Raising a lower bound a few operators at a time: 4 electrons in 5 orbitals of [HC≡C···H···SiH₃]⁺ with H1 1.28 Å from C2 and 1.69 Å from Si

The reacting complex [HC≡C···H···SiH₃]⁺, with H1 1.28 Å from C2 and 1.69 Å from Si, in a straight line. Its heavy atoms lie along y. Bond lengths in Å: C2–C3 1.19. We keep 4 electrons in 5 atom-centred combinations of RHF/def2-SVP orbitals, and freeze the other 26. They are 1 = s(H1), 2 = sp(C2→H1), 3 = pz(C2), 4 = pz(C3), 5 = py(Si).

Let a_p and b_p remove an up and a down electron from orbital p, and E_pq = a_p†a_q + b_p†b_q. Then H = Σ h_pq E_pq + ½ Σ (pq|rs) (E_pq E_rs − δ_qr E_ps) is defined by these rounded integrals, with h_pq = h_qp and (pq|rs) = (qp|rs) = (rs|pq). Any others are set to zero. That can drop small repulsion integrals. With that and the rounding, this H is only a model of the active space. Energies are in millihartree.
h11 = −1781, h22 = −2059, h33 = −1806, h44 = −1367, h55 = −1031, h12 = −327, h15 = 284, h25 = −10, h34 = −162
(11|11) = 867, (11|22) = 482, (11|33) = 360, (11|44) = 203, (11|55) = 333, (22|22) = 812, (22|33) = 618, (22|44) = 312, (22|55) = 214, (33|33) = 630, (33|44) = 358, (33|55) = 185, (44|44) = 639, (44|55) = 129, (55|55) = 402
(12|12) = 11, (13|13) = 3, (15|15) = 12, (23|23) = 75, (24|24) = 3, (34|34) = 7
(11|12) = −5, (11|15) = −21, (11|25) = −2, (11|34) = −9, (22|12) = −8, (22|15) = −8, (22|25) = −5, (22|34) = −21, (33|12) = −16, (33|15) = −9, (33|25) = −5, (33|34) = −8, (44|12) = −9, (44|15) = −6, (44|34) = −7, (55|12) = −2, (55|15) = −6, (55|34) = −2
(12|15) = 2, (15|25) = 2, (23|24) = −11, (23|35) = −4

E₀ is the lowest energy of this finite-basis H for N↑ = 2 up and N↓ = 2 down electrons. Write u_p = a_p†a_p and d_p = b_p†b_p for the occupations. ⟨H⟩ is linear in the moments, the expectation values of normal-ordered products, which make up the reduced density matrices (RDMs). As H is real, we can take the state to be real, so that a product and its adjoint have the same moment. We also average every state over exchanging up and down, so that ⟨d1⟩ = ⟨u1⟩ and so on. Minimizing ⟨H⟩ over all values of the moments that meet a chosen set of necessary conditions is a semidefinite program, and gives a lower bound (the variational 2-RDM method, or bootstrap).

The N-representability conditions that we impose are:
- Sum rules: ⟨(N↑ − 2)X⟩ = ⟨(N↓ − 2)X⟩ = 0, where X is 1, a_p†a_q or b_p†b_q.
- Box bounds: a product of occupations has a moment between 0 and 1, and any other moment is within ±0.5.
- ⟨A†A⟩ ≥ 0 for each single operator A that is a product of one or two creators or annihilators.
- The square O†O has ⟨O†O⟩ ≥ 0 for every real combination O of the operators in a chosen basis, so that their moment matrix ⟨A†B⟩ is positive semidefinite. It has a block for each way of changing N↑ and N↓, up to exchanging them: a†a (with b†b and 1), a†b, aa, ba, a†a†, a†b†, a and a†. Complete blocks give the P (pair), Q (hole pair) and G (particle–hole) conditions.

This H is small enough to diagonalize, so we do that first. To make a trial state, we take the main kets of the exact lowest state, and optimize and round their amplitudes. This trial state, which we don't normalize, gives an upper bound. In its kets, pq creates the singlet pair a_p†b_q† + a_q†b_p†, and pp creates a_p†b_p†.
ψ = 50|12 34⟩ + 43|11 34⟩ + 37|11 33⟩ + 37|12 33⟩ + 32|22 34⟩ + 31|12 44⟩ + 25|11 44⟩ + 23|22 33⟩ + 23|22 44⟩ − 22|25 34⟩ − 19|15 34⟩ − 18|15 33⟩ − 18|25 33⟩ − 12|25 44⟩ − 10|15 44⟩ + 6|33 55⟩ + 6|34 55⟩ + 4|14 23⟩ + 3|44 55⟩ − 2|23 45⟩
Its energy is U ≈ −5652.030, and its correlation energy, counted from the determinant of its most occupied natural orbitals, is 48. The orbitals hold 0.99, 0.82, 1.09, 0.91 and 0.19 electrons. By the gap we mean U minus the lower bound, and by a gain or loss a rise or fall of the lower bound. We also solve with complete blocks beforehand, and use that bound and E₀ to judge our progress and decide when to stop.

We start with the operators that act only within orbitals {1, 2, 3, 4} or {5}:
Complete blocks: a, a†
Block a†a: all but a1†a5, a2†a5, a3†a5, a4†a5, a5†a1, a5†a2, a5†a3, a5†a4, b1†b5, b2†b5, b3†b5, b4†b5, b5†b1, b5†b2, b5†b3 and b5†b4
Block a†b: all but a1†b5, a2†b5, a3†b5, a4†b5, a5†b1, a5†b2, a5†b3 and a5†b4
Block aa: all but a5a1, a5a2, a5a3 and a5a4
Block ba: all but b5a1, b5a2, b5a3, b5a4, b1a5, b2a5, b3a5 and b4a5
Block a†a†: all but a1†a5†, a2†a5†, a3†a5† and a4†a5†
Block a†b†: all but a1†b5†, a2†b5†, a3†b5†, a4†b5†, a5†b1†, a5†b2†, a5†b3† and a5†b4†
The bound is then −5792.1.

At each step we look for single operators or small groups that would rule out the current minimizer, and shortlist them, mainly by cheap estimates that use ψ. We try each candidate by solving again, and keep the one that raises the bound most per operator. Those that we show or work through are picked afterwards: the winner, and a sample that favours large gains and violations. Choices are made before rounding, and ties or very near ties are broken arbitrarily. Gains, losses and computed bounds follow from the rounded gaps, so a very small gain or loss shows as zero. Moments, matrix entries, weights and other diagnostics are each rounded from unrounded values, so they can disagree in the last digits, or show as zero when small. Numbers are computed in floating point unless they are called proved. Proved bounds are rounded outwards, and the windows between them come from the printed numbers, as do percentages. By the minimizer we mean the optimal moments, taken near their analytic centre if they aren't unique.

The dual solution is a certificate: it writes ⟨H⟩ as the bound plus nonnegative terms, such as weighted squares. A term's slack is its value in ψ, so the slacks add up to the gap and show where the bound, or ψ, falls short. In a tight certificate, an operator's square can therefore have a large weight only if the operator nearly annihilates ψ. A certificate's split into squares isn't unique, so squares that we quote in different places can come from different splits.

Step 1. The gap is 140.1. We try 28 candidates, and show 9.
(a) The minimizer has ⟨d5a1†a5⟩ = −0.5 (−0.01 in ψ; coefficient −24 in ⟨H⟩, counting every term with this moment), ⟨u1d5⟩ = 0.04 and ⟨u5d5⟩ = 0.00. For O = b5a1 + b5a5,
⟨O†O⟩ = ⟨u1d5⟩ + ⟨u5d5⟩ + 2⟨d5a1†a5⟩ = 0.04 + 0.00 − 1.00 = −0.96, against 0.02 in ψ.
Adding b5a1 would constrain ⟨d1a1†a5⟩, ⟨d5a1†a5⟩ and ⟨a1†b2†b1a5⟩, whose box-bound terms have slack 28 + 6 + 3 = 37. It gains 36.7.
(b) The minimizer has ⟨u3a1†a5⟩ = 0.5 (−0.12 in ψ; coefficient −36 in ⟨H⟩), ⟨u1a2†a5⟩ = 0.5 (0.00 in ψ; coefficient −16 in ⟨H⟩), ⟨u2⟩ = 0.44, ⟨u3⟩ = 0.48, ⟨u5⟩ = 0.14, ⟨u1u2⟩ = 0, ⟨u1u5⟩ = 0.06, ⟨a2†a5⟩ = −0.18 and ⟨u3a1†a2⟩ = 0.21. For O = a1†a5 + 0.7 a1†a2 − 0.6 u3,
⟨O†O⟩ = [⟨u5⟩ − ⟨u1u5⟩] + 0.49[⟨u2⟩ − ⟨u1u2⟩] + 0.36⟨u3⟩ + 1.4[⟨a2†a5⟩ − ⟨u1a2†a5⟩] − 1.2⟨u3a1†a5⟩ − 0.84⟨u3a1†a2⟩ = 0.08 + 0.22 + 0.17 − 0.95 − 0.60 − 0.18 = −1.26, against 0.17 in ψ.
Adding a1†a5 would constrain ⟨d1a1†a5⟩, ⟨u1a2†a5⟩, ⟨d5a1†a5⟩, ⟨d4a1†a5⟩ and 5 more, whose box-bound terms have slack 28 + 6 + 6 + 5 + 14 = 59. It gains 58.7.
(c) For O = b1†b5 + 0.7 b1†b2 − 0.6 d3,
⟨O†O⟩ = [⟨u5⟩ − ⟨u1u5⟩] + 0.49[⟨u2⟩ − ⟨u1u2⟩] + 0.36⟨u3⟩ + 1.4[⟨a2†a5⟩ − ⟨u1a2†a5⟩] − 1.2⟨u3a1†a5⟩ − 0.84⟨u3a1†a2⟩ = 0.08 + 0.22 + 0.17 − 0.95 − 0.60 − 0.18 = −1.26, against 0.17 in ψ.
Adding b1†b5 would constrain ⟨d1a1†a5⟩, ⟨u1a2†a5⟩, ⟨d5a1†a5⟩, ⟨d4a1†a5⟩ and 5 more, whose box-bound terms have slack 28 + 6 + 6 + 5 + 14 = 59. It gains 58.7.
Gains from other candidates: b5†b1 → 58.6; a5†b4 → 11.0; b1a5 → 36.7; a2†b5† and a5†b2† → 17.6; a5†b2† → 15.6; a5†b3† → 13.9.
We keep a1†a5, which moves an electron from py(Si) to s(H1). The operator a1†a5 + 0.4 u1 takes an electron from the antibonding combination of py(Si) and s(H1), φ5 + 0.4φ1 (where φ_p is orbital p), which holds only 0.001 up electrons. So its square averages to only 0.0015 in ψ, against 0.094 for a1†a5 alone. The new certificate has a1†a5 in the square of a1†a5 + 0.4 u1 + 0.22 u4 − 0.21 d1 + …, with weight 141, and its cross terms with a1†a5 supply −60 of the coefficient −84 of ⟨d1a1†a5⟩ in ⟨H⟩.

Step 2. The gap is 81.4. We try 29 candidates, and show 12.
Terms with most slack, taking at most one from each block: the square of u4 − d1 + 0.92 d4 − 1.07 + … with weight 101 has 10; the square of a1† + 0.9 a2† − 0.5 a5† with weight 222 has 9.
(a) The minimizer has ⟨d3a2†a5⟩ = 0.5 (−0.10 in ψ; coefficient −20 in ⟨H⟩), ⟨u4a2†a5⟩ = −0.5 (−0.08 in ψ; coefficient 0 in ⟨H⟩), ⟨u3⟩ = 0.48, ⟨u4⟩ = 0.42, ⟨u5⟩ = 0.15, ⟨u2u5⟩ = 0.09 and ⟨u3d4⟩ = 0.27. For O = b2†b5 + 0.7 d4 − 0.6 u3,
⟨O†O⟩ = [⟨u5⟩ − ⟨u2u5⟩] + 0.49⟨u4⟩ + 0.36⟨u3⟩ + 1.4⟨u4a2†a5⟩ − 1.2⟨d3a2†a5⟩ − 0.84⟨u3d4⟩ = 0.06 + 0.21 + 0.17 − 0.70 − 0.60 − 0.23 = −1.09, against 0.25 in ψ.
Adding b2†b5 would constrain ⟨d3a2†a5⟩, ⟨d2a2†a5⟩, ⟨d5a2†a5⟩, ⟨d4a2†a5⟩ and ⟨u4a2†a5⟩, whose box-bound terms have slack 7 + 7 + 4 + 3 + 2 = 23. It gains 45.2.
(b) The minimizer has ⟨d4a2†a5⟩ = −0.5 (−0.08 in ψ; coefficient 0 in ⟨H⟩), ⟨u2d4⟩ = 0.23 and ⟨u4d5⟩ = 0.06. For O = a2†b4 − 0.8 a5†b4,
⟨O†O⟩ = [⟨u4⟩ − ⟨u2d4⟩] + 0.64[⟨u4⟩ − ⟨u4d5⟩] + 1.6⟨d4a2†a5⟩ = 0.19 + 0.23 − 0.80 = −0.38, against 0.39 in ψ.
Adding a5†b4 would constrain ⟨d4a2†a5⟩, whose box-bound term has slack 3. It gains 7.3.
(c) The minimizer has ⟨d5a2†a5⟩ = −0.5 (−0.01 in ψ; coefficient 0 in ⟨H⟩), ⟨u2d5⟩ = 0.07 and ⟨u5d5⟩ = 0.00. For O = b5a5 + 0.9 b5a2,
⟨O†O⟩ = ⟨u5d5⟩ + 0.81⟨u2d5⟩ + 1.8⟨d5a2†a5⟩ = 0.00 + 0.06 − 0.90 = −0.84, against 0.018 in ψ.
Adding b5a2 would constrain ⟨a2†b5†b3a3⟩, ⟨d2a2†a5⟩ and ⟨d5a2†a5⟩, whose box-bound terms have slack 8 + 7 + 4 = 19. It gains 19.5.
Gains from other candidates: a2†a5 → 42.8; b1†b5 → 2.2; b5†b1 → 28.7; b5†b2 → 39.5; a2†b5 → 16.7; b2a5 → 19.5; b3a5 → 14.0; a2†a5† → 21.3; a5†b2† → 13.2.
We keep b2†b5, which moves an electron from py(Si) to sp(C2→H1). The operator b2†b5 + 0.4 b2†b1 takes an electron from the antibonding combination of py(Si) and s(H1), φ5 + 0.4φ1, which holds only 0.001 down electrons. So its square averages to only 0.0015 in ψ, against 0.094 for b2†b5 alone. The new certificate has b2†b5 in the square of b2†b5 + 0.39 b2†b1 + 0.18 d4 + 0.17 d3 + …, with weight 453, and its cross terms with b2†b5 supply 351 of the coefficient 1136 of ⟨a1†a5⟩ in ⟨H⟩.

In tables, O combines the new operators, and perhaps some already in the basis, so that its square has a negative average at the minimizer.

Step 3. The gap is 36.2. We try 26 candidates, and show 9.
Slack in each block or other part of the certificate, leaving out any that rounds to zero: box bounds 16.0, a†a 9.8, a†b 0.6, aa 1.2, ba 5.8, a†b† 2.8.
Terms with most slack: 16(0.5 − ⟨a2†b5†b3a3⟩) has 8; 16(0.5 − ⟨a2†b3†b5a3⟩) has 8.
The off-diagonal moments that lower the minimizer's energy most, relative to ψ, are ⟨a1†a5⟩ = −0.242 (−0.215 in ψ; coefficient 1136 in ⟨H⟩), ⟨a2†b5†b3a3⟩ = 0.5 (0.00 in ψ; coefficient −16 in ⟨H⟩) and ⟨a2†b3†b5a3⟩ = 0.5 (0.00 in ψ; coefficient −16 in ⟨H⟩).
The minimizer has ⟨a1†a5⟩ = −0.242 (−0.215 in ψ; coefficient 1136 in ⟨H⟩), ⟨a1†b5†b1a5⟩ = 0.015 (0.041 in ψ; coefficient 24 in ⟨H⟩), ⟨u1u5⟩ = 0.013 (0.000 in ψ), ⟨u1⟩ = 0.493, ⟨u5⟩ = 0.137, ⟨u1d1⟩ = 0.177 and ⟨d1a1†a5⟩ = −0.084. For O = a1†a5 + b1†b5 + 0.5 u1 + 0.5 d1,
⟨O†O⟩ = 2[⟨u5⟩ − ⟨u1u5⟩] + 0.5⟨u1⟩ + 2⟨a1†b5†b1a5⟩ + 2⟨a1†a5⟩ + 2⟨d1a1†a5⟩ + 0.5⟨u1d1⟩ = 0.248 + 0.247 + 0.030 − 0.484 − 0.168 + 0.089 = −0.038, against 0.0076 in ψ.
Adding b1†b5 gains 1.1.
Other candidates:
add | O | ⟨O†O⟩ | in ψ | gain
a2†a5 | a2†a5 + b2†b5 + 0.5 a2†a1 + 0.5 b2†b1 | −0.016 | 0.0084 | 0.6
a3†a5 | a3†a5 − 0.9 b3†b2 | −0.65 | 0.19 | 14.3
a5†a3 | a5†a3 − 0.9 b3†b2 − 0.8 b2†b3 | −0.88 | 0.84 | 15.7
b3†b5 | b3†b5 − 0.9 a3†a2 | −0.65 | 0.19 | 14.3
b5†b3 | b5†b3 − 0.9 a3†a2 − 0.8 a2†a3 | −0.88 | 0.84 | 15.7
a3†b5 | a3†b5 + 0.7 a2†b3 | −0.50 | 0.20 | 7.8
a2†b5† | a3†b3† − 0.7 a2†b5† | −0.30 | 0.39 | 9.3
a5†b2† | a3†b3† − 0.7 a5†b2† | −0.30 | 0.39 | 9.3
We keep a5†a3, which moves an electron from pz(C2) to py(Si). The new certificate has a5†a3 in the square of a2†a3 + 0.7 a1†a3 + 0.69 a1†a4 − 0.65 a5†a3 + 0.27 b2†b3 + …, with weight 47, and its cross terms with a5†a3 supply all of the coefficient −16 of ⟨a2†b3†b5a3⟩ in ⟨H⟩.

Step 4. The gap is 20.52. We try 29 candidates, and show 9.
Terms with most slack: the square of a1†a5 + 0.8 u2 + 0.8 d4 − 0.86 + … with weight 148 has 3.8; the square of b5a5 + 0.35 b1a1 + 0.24 b2a2 − 0.2 b2a1 + … with weight 244 has 2.7; the square of a1†b1† + 0.98 a2†b2† + 0.76 a1†b2† + 0.76 a2†b1† + … with weight 52 has 1.8.
(a) The minimizer has ⟨d5a1†a5⟩ = −0.041 (−0.013 in ψ; coefficient −24 in ⟨H⟩) and ⟨a1†b2†b5a5⟩ = −0.01 (0.03 in ψ; coefficient 8 in ⟨H⟩). For A = a1†a5, B = d5, C = u1 and D = b5†b2,
⟨A†A⟩ = ⟨u5⟩ − ⟨u1u5⟩ = 0.123
⟨A†B⟩ = ⟨d5a1†a5⟩ = −0.041, ⟨B†B⟩ = ⟨u5⟩ = 0.133
⟨A†C⟩ = ⟨a1†a5⟩ = −0.241, ⟨B†C⟩ = ⟨u1d5⟩ = 0.070, ⟨C†C⟩ = ⟨u1⟩ = 0.49
⟨A†D⟩ = ⟨a1†b2†b5a5⟩ = −0.007, ⟨B†D⟩ = ⟨a2†a5⟩ = −0.198, ⟨C†D⟩ = ⟨d1a2†a5⟩ = −0.099, ⟨D†D⟩ = ⟨u2⟩ − ⟨u2u5⟩ = 0.39
So O = A + 0.6B + 0.5C + 0.4D has ⟨O†O⟩ = −0.033, against 0.0067 in ψ.
Adding b5†b2 gains 8.76.
(b) The minimizer has ⟨a2†b3†b5a4⟩ = 0.09 (0.00 in ψ; coefficient 0 in ⟨H⟩) and ⟨a1†b3†b5a4⟩ = −0.07 (0.00 in ψ; coefficient 0 in ⟨H⟩). For A = a3†a5, B = b4†b1 and C = b4†b2,
⟨A†A⟩ = ⟨u5⟩ − ⟨u3u5⟩ = 0.07
⟨A†B⟩ = ⟨a1†b3†b5a4⟩ = −0.07, ⟨B†B⟩ = ⟨u1⟩ − ⟨u1u4⟩ = 0.26
⟨A†C⟩ = ⟨a2†b3†b5a4⟩ = 0.09, ⟨B†C⟩ = ⟨a1†a2⟩ − ⟨u4a1†a2⟩ = 0.24, ⟨C†C⟩ = ⟨u2⟩ − ⟨u2u4⟩ = 0.24
So O = A + 0.9B − 0.9C has ⟨O†O⟩ = −0.20, against 0.051 in ψ.
Adding a3†a5 gains 1.61.
Gains from other candidates: a5†a1 → 7.82; b3†b5 → 1.58; a5a4 → 1.79; b5a4 → 0.59; b1a5 → 4.71; a2†a5† → 1.38; a5†b1† → 5.01.
We keep b5†b2, which moves an electron from sp(C2→H1) to py(Si).

Step 5. The gap is 11.76. We try 29 candidates, and show 6.
Terms with most slack: the square of a2†a3 + 0.62 a1†a3 − 0.39 a5†a3 + 0.38 a3†a2 + … with weight 99 has 2.7; the square of b5a5 + 0.46 b1a1 + 0.35 b2a2 − 0.33 b2a1 + … with weight 164 has 0.7.
Off the diagonal, the energy is lowered most by ⟨a1†a5⟩ = −0.223 (−0.215 in ψ; coefficient 1136 in ⟨H⟩), ⟨a2†b3†b2a3⟩ = −0.036 (−0.016 in ψ; coefficient 150 in ⟨H⟩), ⟨a2†b2†b3a3⟩ = −0.014 (0.000 in ψ; coefficient 150 in ⟨H⟩) and ⟨a2†b3†b5a3⟩ = 0.06 (0.00 in ψ; coefficient −16 in ⟨H⟩).
add | O | ⟨O†O⟩ | in ψ | gain
a5†a1 | u5 − 0.7 u3 + 0.7 d4 + 0.6 a3†a4 + 0.5 a5†a1 − 0.4 b4†b3 | −0.014 | 0.0086 | 3.20
b3†b5 | b3†b5 − 0.9 a4†a2 + 0.8 a4†a1 | −0.20 | 0.048 | 1.85
b5†b3 | a1†a4 − b1†b4 + 0.7 a2†a3 − 0.7 b2†b3 + 0.5 b5†b3 − 0.45 a5†a3 | −0.0063 | 0.094 | 0.03
a5a4 | a5a4 − 0.5 a4a1 | −0.018 | 0.0018 | 1.04
b2a5 | b3a3 − 0.9 b2a5 − 0.8 b4a3 | −0.14 | 0.041 | 1.40
b4a5 | b4a5 − 0.9 b2a3 + 0.7 b1a3 | −0.21 | 0.044 | 0.74
We keep a5†a1, which moves an electron from s(H1) to py(Si).

Step 6. The gap is 8.56. We try 29 candidates.
Slack by part: a†a 6.2, a†b 0.5, aa 0.5, ba 1.2, a†b† 0.2.
Terms with most slack: the square of a2†a3 + 0.85 a1†a3 + 0.41 a3†a2 − 0.39 a5†a3 + … with weight 99 has 2.4.
Off the diagonal, the energy is lowered most by ⟨a1†a5⟩ = −0.220 (−0.215 in ψ; coefficient 1136 in ⟨H⟩), ⟨a2†b2†b3a3⟩ = −0.014 (0.000 in ψ; coefficient 150 in ⟨H⟩), ⟨a2†b3†b2a3⟩ = −0.029 (−0.016 in ψ; coefficient 150 in ⟨H⟩) and ⟨a2†b3†b5a3⟩ = 0.06 (0.00 in ψ; coefficient −16 in ⟨H⟩).
As a check, we then solve for each operator not yet in block a†a, with these gains: a2†a5 → 0.48; a3†a5 → 1.46; a4†a5 → 0.09; a5†a2 → 1.18; a5†a4 → 0.06; b1†b5 → 0.69; b3†b5 → 1.61; b4†b5 → 0.09; b5†b1 → 1.32; b5†b3 → 0.00; b5†b4 → 0.01.
And for each not yet in block a†b: a1†b5 → 0.79; a2†b5 → 0.94; a3†b5 → 0.15; a4†b5 → 0.14; a5†b1 → 0.66; a5†b2 → 0.41; a5†b3 → 0.00; a5†b4 → 0.00.
And for each not yet in block aa: a5a1 → 0.13; a5a2 → 0.20; a5a3 → 0.00; a5a4 → 0.04.
And for each not yet in block ba: b5a1 → 1.48; b5a2 → 0.50; b5a3 → 0.30; b5a4 → 0.42; b1a5 → 1.48; b2a5 → 0.50; b3a5 → 0.30; b4a5 → 0.42.
And for each not yet in block a†a†: a1†a5† → 0.00; a2†a5† → 0.08; a3†a5† → 0.00; a4†a5† → 0.00.
And for each not yet in block a†b†: a1†b5† → 0.23; a2†b5† → 0.32; a3†b5† → 0.00; a4†b5† → 0.00; a5†b1† → 0.23; a5†b2† → 0.32; a5†b3† → 0.00; a5†b4† → 0.00.
The best of these is also the best of our candidates. We keep b3†b5, which moves an electron from py(Si) to pz(C2). The operator b3†b5 + 0.4 b3†b1 takes an electron from the antibonding combination of py(Si) and s(H1), φ5 + 0.4φ1, which holds only 0.001 down electrons. So its square averages to only 0.00040 in ψ, against 0.041 for b3†b5 alone. The new certificate has b3†b5 in the square of b3†b5 + 0.66 b3†b1 − 0.46 a2†a3 − 0.32 a1†a4 + …, with weight 32.

Step 7. The gap is 6.95. We try 29 candidates, and show 13.
(a) The minimizer has ⟨a1†b1†b5a5⟩ = 0.020 (0.029 in ψ; coefficient 24 in ⟨H⟩), ⟨d5a1†a5⟩ = −0.0149 (−0.0131 in ψ; coefficient −24 in ⟨H⟩), ⟨u5d5⟩ = 0.0022 (0.0042 in ψ), ⟨u1d1⟩ = 0.20, ⟨u1d5⟩ = 0.048 and ⟨d1a1†a5⟩ = −0.092. For O = b5a5 + 0.6 b5a1 + 0.2 b1a1,
⟨O†O⟩ = ⟨u5d5⟩ + 0.36⟨u1d5⟩ + 0.04⟨u1d1⟩ + 1.2⟨d5a1†a5⟩ + 0.4⟨a1†b1†b5a5⟩ + 0.24⟨d1a1†a5⟩ = 0.0022 + 0.0173 + 0.0080 − 0.0179 + 0.0080 − 0.0221 = −0.0045, against 0.0011 in ψ.
Adding b5a1 gains 1.27.
(b) For O = b5a5 + 0.6 b1a5 + 0.2 b1a1,
⟨O†O⟩ = ⟨u5d5⟩ + 0.36⟨u1d5⟩ + 0.04⟨u1d1⟩ + 1.2⟨d5a1†a5⟩ + 0.4⟨a1†b1†b5a5⟩ + 0.24⟨d1a1†a5⟩ = 0.0022 + 0.0173 + 0.0080 − 0.0179 + 0.0080 − 0.0221 = −0.0045, against 0.0011 in ψ.
Adding b1a5 gains 1.27.
Gains from other candidates: a5†a2 → 1.05; b1†b5 → 0.63; b4†b5 → 0.04; b5†b1 → 1.20; b5†b3 → 0.03; a1†b5 → 0.45; a5†b1 → 0.40; a5a1 → 0.11; a5a2 → 0.00; a1†b5† and a5†b1† → 0.75; a1†b5†, a5†b1† and a5†b2† → 1.13.
We keep b5a1, which takes a pair from s(H1) and py(Si). The operator b5a1 + 0.4 b1a1 takes an electron from the antibonding combination of py(Si) and s(H1), φ5 + 0.4φ1, which holds only 0.001 down electrons. So its square averages to only 0.00060 in ψ, against 0.041 for b5a1 alone. The new certificate has b5a1 in the square of b1a1 + 0.89 b5a1 + 0.76 b5a5 − 0.48 b2a1 + …, with weight 229.

Step 8. The gap is 5.68. We try 29 candidates, and show 8.
Off the diagonal, the energy is lowered most by ⟨a1†a5⟩ = −0.2181 (−0.2148 in ψ; coefficient 1136 in ⟨H⟩), ⟨a2†b3†b2a3⟩ = −0.033 (−0.016 in ψ; coefficient 150 in ⟨H⟩), ⟨a2†b2†b3a3⟩ = −0.012 (0.000 in ψ; coefficient 150 in ⟨H⟩) and ⟨a1†b5†b1a5⟩ = 0.026 (0.041 in ψ; coefficient 24 in ⟨H⟩).
add | O | ⟨O†O⟩ | in ψ | gain
a3†a5 | a3†a5 − b3†b5 + 0.6 a3†a1 − 0.6 b3†b1 + 0.2 a4†a2 − 0.2 b4†b2 | −0.00067 | 0.0022 | 0.01
b1†b5 | a1†a5 + b1†b5 + 0.4 u1 + 0.4 d1 | −0.026 | 0.0042 | 0.46
b5†b1 | u5 + 0.8 b5†b1 + 0.8 d5 + 0.5 a5†a1 − 0.5 b5†b2 | −0.0052 | 0.0093 | 1.19
a5a1 | a4a3 + 0.9 a5a1 | −0.0067 | 0.00072 | 0.11
a5a3 | a5a3 − 0.3 a3a1 − 0.17 a4a1 | −0.00046 | 0.00057 | 0.01
b5a2 | b5a2 + b3a3 − 0.8 b4a3 + 0.5 b2a1 | −0.015 | 0.0030 | 0.06
b1a5 | b5a1 + b1a5 + 0.9 b1a1 | −0.031 | 0.0005 | 0.43
a1†b5†, a5†b1† | a1†b1† − 0.7 a2†b2† − 0.5 a1†b5† − 0.45 a5†b1† + 0.2 a5†b5† | −0.010 | 0.0071 | 0.60
We keep b5†b1, which moves an electron from s(H1) to py(Si). The operator b5†b1 − 1.1 b5†b2 takes an electron from the antibonding combination of s(H1) and sp(C2→H1), φ1 − 1.1φ2, which holds only 0.015 down electrons. So its square averages to only 0.032 in ψ, against 0.50 for b5†b1 alone. The new certificate has b5†b1 in the square of b1†b2 − 0.97 d1 + 0.54 b2†b5 − 0.47 b5†b2 + 0.44 b5†b1 + …, with weight 236.

Step 9. The gap is 4.49. We try 33 candidates, and show 5.
Slack by part: a†a 2.55, a†b 0.32, aa 0.47, ba 0.83, a†b† 0.32.
Terms with most slack: the square of a2†a3 + 0.76 a1†a3 − 0.48 a3†a2 − 0.47 b4†b1 + … with weight 68 has 1.3; the square of a4a3 − 0.1 a2a1 with weight 651 has 0.5; the square of a3†b3† + 0.83 a2†b2† + 0.64 a1†b1† + 0.6 a1†b2† + … with weight 45 has 0.31.
Gains from some candidates: b4†b5 → 0.01; a5a1 → 0.04; b2a5 → 0.05; a1†b5† and a2†b5† → 0.10; a1†b5†, a2†b5† and a5†b1† → 0.18.
A larger group can help where its members can't. So when progress is slow, we may also add many of a block's operators at once, and repeatedly drop those that the certificate needs least. Of the groups along the way that are small enough for one step (never over 14) and keep over 15% of the gain that the pruning starts with, we take the one that gains most per operator. Blocks that are hardly violated or lack fewer than four operators are left out. A dash means that the operators added gain too little to be worth pruning, or that pruning left no such group.
block | lowest eigenvalue if complete | missing operators | gain from all | group left by pruning | its gain | per operator
a†a | −0.019 | 9 | 0.46 | a4†a5, a5†a4, b5†b4 | 0.32 | 0.11
a†b | −0.014 | 8 | 0.39 | a1†b5, a2†b5, a5†b1, a5†b2 | 0.38 | 0.10
aa | −0.0035 | 4 | 0.13 | – | – | –
ba | −0.015 | 7 | 0.14 | – | – | –
a†b† | −0.0036 | 8 | 0.18 | a1†b5†, a5†b1†, a5†b2† | 0.18 | 0.060
We keep a4†a5, a5†a4 and b5†b4.

Step 10. The gap is 4.17. We try 29 candidates, and show 10.
Off the diagonal, the energy is lowered most by ⟨a2†b3†b2a3⟩ = −0.029 (−0.016 in ψ; coefficient 150 in ⟨H⟩), ⟨a1†a5⟩ = −0.2160 (−0.2148 in ψ; coefficient 1136 in ⟨H⟩), ⟨a2†b2†b3a3⟩ = −0.008 (0.000 in ψ; coefficient 150 in ⟨H⟩) and ⟨a2†b3†b2a4⟩ = 0.005 (0.001 in ψ; coefficient −44 in ⟨H⟩).
add | O | ⟨O†O⟩ | in ψ | gain
a2†a5 | a2†a5 − b2†b5 + 0.45 a2†a1 − 0.45 b2†b1 − 0.04 a5†a1 + 0.04 b5†b1 | −0.0012 | 0.0010 | 0.04
a3†a5 | a3†a5 + b3†b5 + 0.5 a3†a1 + 0.5 b3†b1 | −0.012 | 0.0036 | 0.07
a5†b1 | a5†b5 − 0.7 a4†b3 − 0.6 a3†b3 + 0.5 a5†b1 | −0.011 | 0.0030 | 0.16
a5†b2 | a1†b2 + 0.8 a4†b3 + 0.6 a2†b2 + 0.5 a3†b3 − 0.5 a5†b2 | −0.013 | 0.0060 | 0.34
a5a3 | a5a3 − 0.3 a3a1 − 0.2 a4a2 | −0.00087 | 0.00086 | 0.04
b5a4 | b5a4 + 0.4 b1a4 − 0.26 b3a1 + 0.24 b4a1 | −0.0013 | 0.0029 | 0.03
b5a4, b4a5 | b5a4 + 0.8 b4a5 + 0.6 b4a1 + 0.4 b1a4 − 0.25 b3a1 | −0.0078 | 0.0020 | 0.09
b4a5 | b4a5 + 0.4 b4a1 − 0.26 b1a3 + 0.24 b1a4 | −0.0013 | 0.0029 | 0.03
a2†b5† | a2†b2† + 0.9 a2†b1† + 0.8 a3†b3† + 0.44 a3†b4† − 0.4 a2†b5† + 0.03 a5†b5† | −0.0010 | 0.0044 | 0.05
a5†b1†, a5†b2† | a2†b2† + 0.9 a1†b2† + 0.8 a3†b3† + 0.45 a4†b3† − 0.34 a5†b2† + 0.05 a5†b1† | −0.0010 | 0.0042 | 0.09
We keep a5†b2, which moves an electron from sp(C2→H1) to py(Si) and flips its spin. The new certificate has a5†b2 in the square of a1†b2 + 0.61 a4†b3 − 0.36 a5†b2 + 0.34 a2†b2 + …, with weight 71.

Step 11. The gap is 3.83. We try 29 candidates, and show 7.
add | O | ⟨O†O⟩ | in ψ | gain
a3†a5 | a3†a5 + b3†b5 + 0.45 b3†b1 + 0.4 a3†a1 | −0.0060 | 0.00094 | 0.03
b4†b5 | a4†a5 + b4†b5 + 0.4 a4†a1 + 0.4 b4†b1 | −0.0070 | 0.0021 | 0.06
a5†b1 | a5†b5 − 0.7 a3†b3 − 0.7 a4†b4 + 0.5 a5†b1 | −0.0088 | 0.0032 | 0.24
b5a3, b3a5 | b5a3 + b3a5 + 0.5 b3a1 + 0.5 b1a3 | −0.010 | 0.0027 | 0.09
b5a4, b4a5 | b5a4 + b4a5 + 0.4 b4a1 + 0.4 b1a4 | −0.011 | 0.0006 | 0.13
a2†b5† | a2†b2† + 0.9 a2†b1† + 0.3 a1†b1† − 0.3 a2†b5† + 0.2 a1†b2† + 0.07 a3†b3† | −0.0013 | 0.0038 | 0.11
a5†b2† | a2†b2† + 0.9 a1†b2† + 0.3 a1†b1† − 0.3 a5†b2† + 0.2 a2†b1† + 0.07 a3†b3† | −0.0013 | 0.0038 | 0.11
We keep a5†b1, which moves an electron from s(H1) to py(Si) and flips its spin. To see why a5†b2 and a5†b1 go together, note that a5†b2|12 34⟩ = a5†b1|11 34⟩. These kets have amplitudes 50 and 43 in ψ, so they cancel in a5†b2 − 1.2 a5†b1. Its square averages to 0.076 in ψ, against 0.36 for a5†b2 alone. The new certificate has a5†b1 in the square of a1†b2 − 0.69 a1†b1 − 0.42 a5†b2 + 0.34 a5†b1 + …, with weight 100.

Step 12. The gap is 3.59. We try 28 candidates, and show 13.
(a) The minimizer has ⟨a2†a4†a5a3⟩ = 0.09699 (0.0950 in ψ; coefficient 0 in ⟨H⟩), ⟨u1u3⟩ = 0.2634 (0.2653 in ψ), ⟨u2u4⟩ = 0.1844, ⟨u3u5⟩ = 0.05331, ⟨u3a1†a5⟩ = −0.11815 and ⟨a1†a3†a4a2⟩ = 0.2102. For O = a5a3 − 0.32 a3a1 − 0.16 a4a2,
⟨O†O⟩ = ⟨u3u5⟩ + 0.1024⟨u1u3⟩ + 0.0256⟨u2u4⟩ + 0.64⟨u3a1†a5⟩ − 0.32⟨a2†a4†a5a3⟩ + 0.1024⟨a1†a3†a4a2⟩ = 0.053310 + 0.026972 + 0.004721 − 0.075616 − 0.031037 + 0.021524 = −0.000126, against 0.00064 in ψ.
Adding a5a3 gains 0.00.
(b) The minimizer has ⟨a2†b4†b5a3⟩ = −0.012 (−0.005 in ψ; coefficient 0 in ⟨H⟩) and ⟨d3a3†a4⟩ = 0.260 (0.264 in ψ; coefficient −32 in ⟨H⟩). For A = a3†b4, B = a2†b5, C = a3†b3 and D = a2†b1,
⟨A†A⟩ = ⟨u4⟩ − ⟨u3d4⟩ = 0.1280
⟨A†B⟩ = −⟨a2†b4†b5a3⟩ = 0.0124, ⟨B†B⟩ = ⟨u5⟩ − ⟨u2d5⟩ = 0.0476
⟨A†C⟩ = ⟨a3†a4⟩ − ⟨d3a3†a4⟩ = 0.2045, ⟨B†C⟩ = −⟨a2†b3†b5a3⟩ = 0.0019, ⟨C†C⟩ = ⟨u3⟩ − ⟨u3d3⟩ = 0.332
⟨A†D⟩ = −⟨a1†b3†b2a4⟩ = −0.0124, ⟨B†D⟩ = ⟨a1†a5⟩ − ⟨d2a1†a5⟩ = −0.1058, ⟨C†D⟩ = −⟨a1†b3†b2a3⟩ = 0.006, ⟨D†D⟩ = ⟨u1⟩ − ⟨u1d2⟩ = 0.245
So O = A − 0.9B − 0.6C − 0.3D has ⟨O†O⟩ = −0.0051, against 0.0022 in ψ.
Adding a2†b5 gains 0.11.
Gains from other candidates: a2†a5 → 0.05; a3†a5 → 0.01; a5†a2 → 0.05; a1†b5 → 0.10; a5a1 → 0.01; b5a2 → 0.01; b5a3, b5a4 and b4a5 → 0.14; b5a4, b3a5 and b4a5 → 0.14; b1a5 → 0.00; b2a5 → 0.03; a5†b2† → 0.09.
We keep a2†b5, which moves an electron from py(Si) to sp(C2→H1) and flips its spin.

With 14 operators added, the bound is −5655.51 and the gap is 3.48. We stop here, because little is left to gain in this way.

Gains from completing one block: a†a → 0.07; a†b → 0.08; aa → 0.05; ba → 0.21; a†a† → 0.00; a†b† → 0.12.
Completing every block, which gives all of P, Q and G, would leave a gap of 2.880. Adding the T1 and T2 conditions as well, ⟨O†O + OO†⟩ ≥ 0 for every cubic O, would leave 0.445.

To see which of the first 11 choices still matter, we take each out of the final basis in turn:
operators | gain when added | loss if removed now
a1†a5 | 58.7 | 1.12
b2†b5 | 45.2 | 1.30
a5†a3 | 15.7 | 0.13
b5†b2 | 8.76 | 1.47
a5†a1 | 3.20 | 0.43
b3†b5 | 1.61 | 0.20
b5a1 | 1.27 | 0.73
b5†b1 | 1.19 | 0.56
a4†a5, a5†a4, b5†b4 | 0.32 | 0.77
a5†b2 | 0.34 | 0.46
a5†b1 | 0.24 | 0.30

The sum-of-squares certificate for the conditions that we chose, rounded to rational numbers and verified in exact arithmetic, proves E₀ ≥ −5655.52. These are some of its main squares:
weight | operator | slack
349 | b2†b5 + 0.39 b2†b1 − 0.38 d1 + 0.35 b1†b2 + … | 0.21
259 | a1†a5 + 0.64 u1 + 0.62 d2 − 1.09 + … | 0.12
223 | d1 − 0.91 b1†b2 + 0.55 b2†b1 − 0.51 u4 + … | 0.26
215 | b1a1 + 0.85 b5a1 − 0.47 b2a1 − 0.2 b1a2 + … | 0.05
159 | a2†b1 + 0.5 a1†b1 − 0.48 a2†b2 + 0.31 a3†b4 + … | 0.05
95 | d4 + 0.89 u4 − 0.82 d2 − 0.72 u2 + … | 0.15
Note that b2†b5|25 34⟩ = b2†b1|12 34⟩. These kets have amplitudes −22 and 50 in ψ, so they cancel in b2†b5 + 0.44 b2†b1. Its square averages to 0.0010 in ψ, against 0.094 for b2†b5 alone.

With the trial state, we have proved −5655.52 ≤ E₀ ≤ −5652.03, a window of 3.49, or 7.3% of ψ's correlation energy. Our earlier diagonalization gave E₀ ≈ −5652.46, so the lower bound is off by 3.06 and the upper by 0.43.